Is the CCSD density matrix that of any state? Boron trichloride (BCl₃) with B–Cl1 at 3.5 Å, (10e, 9o)

The model geometry is planar D3h, with these bond lengths in Å: each B–Cl 1.74. From there B–Cl1 is set to 3.5 Å, the pieces moving rigidly. H is the Coulomb Hamiltonian of 10 electrons in the 9 natural orbitals of a ¹A₁ CASSCF/cc-pVDZ solution, with 23 inner orbitals (11 a₁, 1 a₂, 3 b₁, 8 b₂) kept full. This finite model is defined by its integrals in double precision, and its lower bounds say nothing about the continuum.

Orbitals (C2v labels; main atomic weights):
1 (a₂): nonbonding π; Cl2/Cl3 3p 100%
2 (b₁): π(B–Cl2, B–Cl3); Cl2/Cl3 3p 82%, B 2p 17%
3 (a₁): σ(B–Cl2, B–Cl3); Cl2/Cl3 3p 67%, B 2s 25%
4 (b₂): σ(B–Cl2, B–Cl3); Cl2/Cl3 3p 74%, B 2p 24%
5 (a₁): σ(B–Cl1); Cl1 3p 58%, B 2p 24%
6 (a₁): σ*(B–Cl1); Cl1 3p 42%, B 2p 30%
7 (b₁): π*(B–Cl2, B–Cl3); B 2p 71%, Cl2/Cl3 3p 16%, non-valence 13%
8 (a₁): σ*(B–Cl2, B–Cl3); Cl2/Cl3 3p 28%, B 2s 24%, B 2p 22%, non-valence 19%
9 (b₂): σ*(B–Cl2, B–Cl3); B 2p 42%, Cl2/Cl3 3p 23%, non-valence 27%

The determinant Φ with occupations |222220000⟩ lies at −1403.0854 hartree. E is H's lowest singlet eigenvalue, in millihartree (mEh) from there, and −E will be called the correlation energy. Which positivity conditions do the CCSD moments break, and does that take the CCSD energy below E?

Energy bounds are rounded outwards (lower ones down, upper ones up), and the Hartree–Fock, MP2, CCSD and CCSD(T) energies towards E. The bounds' gaps, and the percentages that follow, come from the printed numbers.

⟨H⟩ is linear in the one- and two-electron density matrices (the moments), so its minimum under conditions that every state obeys is a lower bound, here certified in interval arithmetic. The minimizing moments are called the optimum. With annihilators a, occupations n = a†a and their total N, ⟨B†B⟩ ≥ 0 for any linear combination B of monomials aa (D), a†a† (Q) or a†a (G). For aaa (T1) or a†aa (T2), the three-electron terms cancel in ⟨B†B + BB†⟩ ≥ 0. The moments are spin-invariant, and obey the sum rules ⟨X(N − 10)⟩ = ⟨XS_z⟩ = 0 for X = 1 or a†a.

Full CI (1,380 ¹A₁ functions) gives a state Ψ with the leading weights |222220000⟩ 0.714, |222202000⟩ 0.251, |221120011⟩ 0.0039, |212120101⟩ 0.0029, |211220110⟩ 0.0027, |122120110⟩ 0.0024. Ψ proves E ≤ −151.213 and is numerically exact, so a lower bound's gap to that is its own slack. MP2, CCSD (iterated from the CISD amplitudes) and CCSD(T) are floating-point values for the same H, on the restricted Hartree–Fock solution that Φ relaxes to. Its HOMO–LUMO gap is 0.26 hartree. In mEh from Φ, it lies at −14.399, MP2 at −101.107, CCSD at −148.408 and CCSD(T) at −152.608.

The CCSD moments are symmetrized matrix elements between its left (Λ) and right states. They obey the sum rules and give its energy, but since the two states differ, squares need not be positive. Like the optima, they are uncertified. In this selection, n with no arrow counts both spins, and S is an orbital's spin.
rounded mean of | Ψ | CCSD | DQG+T1+T2 | DQG
n₁ | 1.990 | 1.992 | 1.990 | 1.983
n₂ | 1.986 | 1.987 | 1.985 | 1.979
n₃ | 1.979 | 1.980 | 1.978 | 1.974
n₄ | 1.977 | 1.979 | 1.977 | 1.972
n₅ | 1.478 | 1.490 | 1.478 | 1.485
n₆ | 0.522 | 0.511 | 0.522 | 0.524
n₇ | 0.025 | 0.022 | 0.026 | 0.030
n₈ | 0.023 | 0.021 | 0.023 | 0.029
n₉ | 0.020 | 0.018 | 0.020 | 0.025
a†₆↑a†₆↓a₅↓a₅↑ | −0.436 | −0.434 | −0.436 | −0.433
a†₈↑a†₈↓a₃↓a₃↑ | −0.049 | −0.048 | −0.049 | −0.065
a†₉↑a†₉↓a₄↓a₄↑ | −0.047 | −0.047 | −0.048 | −0.059
S₂·S₇ | −0.006 | −0.006 | −0.006 | −0.005
S₄·S₉ | −0.005 | −0.005 | −0.005 | −0.006

An eigenvalue is the least value of a condition's mean square over B with coefficients of norm 1. For the CCSD moments:
condition | eigenvalue | its operator B
D | −0.00049 | 0.58 a₈↓a₆↑ − 0.58 a₈↑a₆↓ + 0.39 a₆↓a₆↑ + 0.24 a₅↓a₅↑ + 0.20 a₆↓a₅↑ + …
Q | −0.00021 | 0.54 a†₃↑a†₅↓ − 0.54 a†₃↓a†₅↑ − 0.36 a†₅↑a†₅↓ + 0.34 a†₂↑a†₂↓ + 0.25 a†₁↑a†₁↓ + …
G | −0.0012 | 0.34 a†₅↑a₆↑ + 0.34 a†₅↓a₆↓ − 0.32 a†₄↑a₉↑ − 0.32 a†₄↓a₉↓ − 0.28 a†₃↑a₈↑ + …
T1 | −0.00020 | 0.66 a₇↑a₆↑a₅↓ − 0.65 a₇↑a₆↓a₅↑ − 0.25 a₆↓a₆↑a₂↑ − 0.14 a₅↓a₅↑a₂↑ + 0.11 a₈↑a₆↓a₂↑ + …
T2 | −0.0037 | 0.54 a†₅↓a₆↓a₆↑ − 0.45 n₆↓a₅↑ − 0.45 n₆↑a₅↑ + 0.36 n₅↓a₅↑ − 0.16 n₈↑a₅↑ + …

CCSD violates D, for example on orbitals 6 [σ*(B–Cl1)], 7 [π*(B–Cl2, B–Cl3)] and 8 [σ*(B–Cl2, B–Cl3)]. Take B₁ = a₈↑a₇↑ and B₂ = a₇↑a₆↑.
rounded mean of | Ψ | CCSD
B₁†B₁ = n₇↑n₈↑ | 0.00190 | 0.00155
B₂†B₂ = n₆↑n₇↑ | 0.00314 | −0.00005
B₁†B₂ = −n₇↑a†₈↑a₆↑ | 0.00046 | 0.00045
The last column's −0.00005 for B₂ is already impossible, and the cross term makes it worse. For B = B₁ − 3B₂, ⟨B†B⟩ = 0.00155 − 9×0.00005 − 6×0.00045 = −0.00160, against 0.02740 in Ψ.

CCSD violates Q, for example on orbitals 2 [π(B–Cl2, B–Cl3)] and 5 [σ(B–Cl1)]. For B = a†₂↑a†₅↑, B†B = (1−n₂↑)(1−n₅↑) = 1 − n₂↑ − n₅↑ + n₂↑n₅↑ has the mean 0.00180 in Ψ, but −0.00009 in CCSD.

CCSD violates G, for example on orbitals 5 [σ(B–Cl1)], 6 [σ*(B–Cl1)] and 8 [σ*(B–Cl2, B–Cl3)]. Take B₁ = a†₆↑a₅↓, B₂ = a†₅↑a₆↓ and B₃ = a†₅↑a₈↓.
rounded mean of | Ψ | CCSD
B₁†B₁ = n₅↓(1−n₆↑) = n₅↓ − n₅↓n₆↑ | 0.73753 | 0.74399
B₂†B₂ = (1−n₅↑)n₆↓ = n₆↓ − n₅↑n₆↓ | 0.25968 | 0.25421
B₃†B₃ = (1−n₅↑)n₈↓ = n₈↓ − n₅↑n₈↓ | 0.00312 | 0.00004
B₁†B₂ = a†₅↓a₆↑a†₅↑a₆↓ = −a†₅↑a†₅↓a₆↓a₆↑ | 0.43627 | 0.43425
B₁†B₃ = a†₅↓a₆↑a†₅↑a₈↓ = −a†₅↑a†₅↓a₈↓a₆↑ | 0.00498 | 0.00539
B₂†B₃ = (1 − n₅↑)a†₆↓a₈↓ | 0.00225 | 0.00275
For B = 3B₁ − 5B₂ − 11B₃, the last column gives ⟨B†B⟩ = 9×0.74399 + 25×0.25421 + 121×0.00004 − 30×0.43425 − 66×0.00539 + 110×0.00275 = −0.02474, against 0.33801 in Ψ.

CCSD violates T2, for example on orbitals 4 [σ(B–Cl2, B–Cl3)], 5 [σ(B–Cl1)] and 6 [σ*(B–Cl1)]. Take B₁ = a†₅↓a₆↓a₆↑, B₂ = n₄↓a₅↑, B₃ = n₆↑a₅↑ and B₄ = n₆↓a₅↑, with {B₁†, B₂} = 0 (braces are anticommutators).
rounded mean of | Ψ | CCSD
{B₁†, B₁} = (1−n₅↓)n₆↑n₆↓ + n₅↓(1−n₆↑)(1−n₆↓) = n₅↓ − n₅↓n₆↑ − n₅↓n₆↓ + n₆↑n₆↓ | 0.99558 | 0.99694
{B₂†, B₂} = n₄↓n₅↑ + n₄↓(1−n₅↑) | 0.98863 | 0.98941
{B₃†, B₃} = n₅↑n₆↑ + (1−n₅↑)n₆↑ | 0.26123 | 0.25536
{B₄†, B₄} = n₅↑n₆↓ + (1−n₅↑)n₆↓ | 0.26123 | 0.25536
{B₁†, B₃} = a†₆↑a₆↑a₅↑a†₆↑a†₆↓a₅↓ = −a†₆↑a†₆↓a₅↓a₅↑ | 0.43627 | 0.43425
{B₁†, B₄} = a†₆↓a₆↓a₅↑a†₆↑a†₆↓a₅↓ = −a†₆↑a†₆↓a₅↓a₅↑ | 0.43627 | 0.43425
{B₂†, B₃} = n₄↓n₅↑n₆↑ + n₄↓(1−n₅↑)n₆↑ = n₄↓n₆↑ | 0.25795 | 0.25504
{B₂†, B₄} = n₄↓n₅↑n₆↓ + n₄↓(1−n₅↑)n₆↓ = n₄↓n₆↓ | 0.25779 | 0.25494
{B₃†, B₄} = n₅↑n₆↑n₆↓ + (1−n₅↑)n₆↑n₆↓ = n₆↑n₆↓ | 0.25938 | 0.25403
For B = 7B₁ + 4B₂ − 8B₃ − 8B₄, the last column gives ⟨B†B + BB†⟩ = 49×0.99694 + 16×0.98941 + 64×0.25536 + 64×0.25536 − 112×0.43425 − 112×0.43425 − 64×0.25504 − 64×0.25494 + 128×0.25403 = −0.02818, against 0.50774 in Ψ.

The lower bounds L are:
conditions | L | gap over −E | seconds
DQ | −553.580 | 266% | 0.1
DQG | −162.699 | 7.6% | 0.2
DQG+T1 | −155.804 | 3.0% | 0.7
DQG+T1+T2 | −151.588 | 0.25% | 5.2
Each comes with an identity ⟨H⟩ − L = a sum of squares, which holds for any moments that obey the sum rules. Split by condition, the certificates found give, in mEh:
certificate | moments | D | Q | G | T1 | T2 | rounding | ⟨H⟩ − L
DQ | Ψ | 143.339 | 259.028 | – | – | – | 0.000 | 402.367
DQ | CCSD | 144.613 | 260.559 | – | – | – | 0.000 | 405.172
DQG | Ψ | 1.002 | 2.244 | 8.240 | – | – | 0.000 | 11.486
DQG | CCSD | 1.045 | 2.410 | 10.836 | – | – | 0.000 | 14.291
DQG+T1 | Ψ | 0.125 | 0.249 | 1.390 | 2.826 | – | 0.001 | 4.591
DQG+T1 | CCSD | 0.164 | 0.613 | 3.694 | 2.925 | – | 0.000 | 7.396
DQG+T1+T2 | Ψ | 0.004 | 0.010 | 0.061 | 0.000 | 0.298 | 0.002 | 0.375
DQG+T1+T2 | CCSD | 0.023 | 0.202 | 0.444 | 0.002 | 2.508 | 0.001 | 3.180

CCSD is at least 2.805 mEh above E (about 1.9% of −E), although no state has its moments. Only DQG+T1+T2 shows that CCSD(T) is below E, and puts it at least 1.020 mEh below (about 0.67% of −E). MP2 is at least 50.106 mEh above E (about 33% of −E).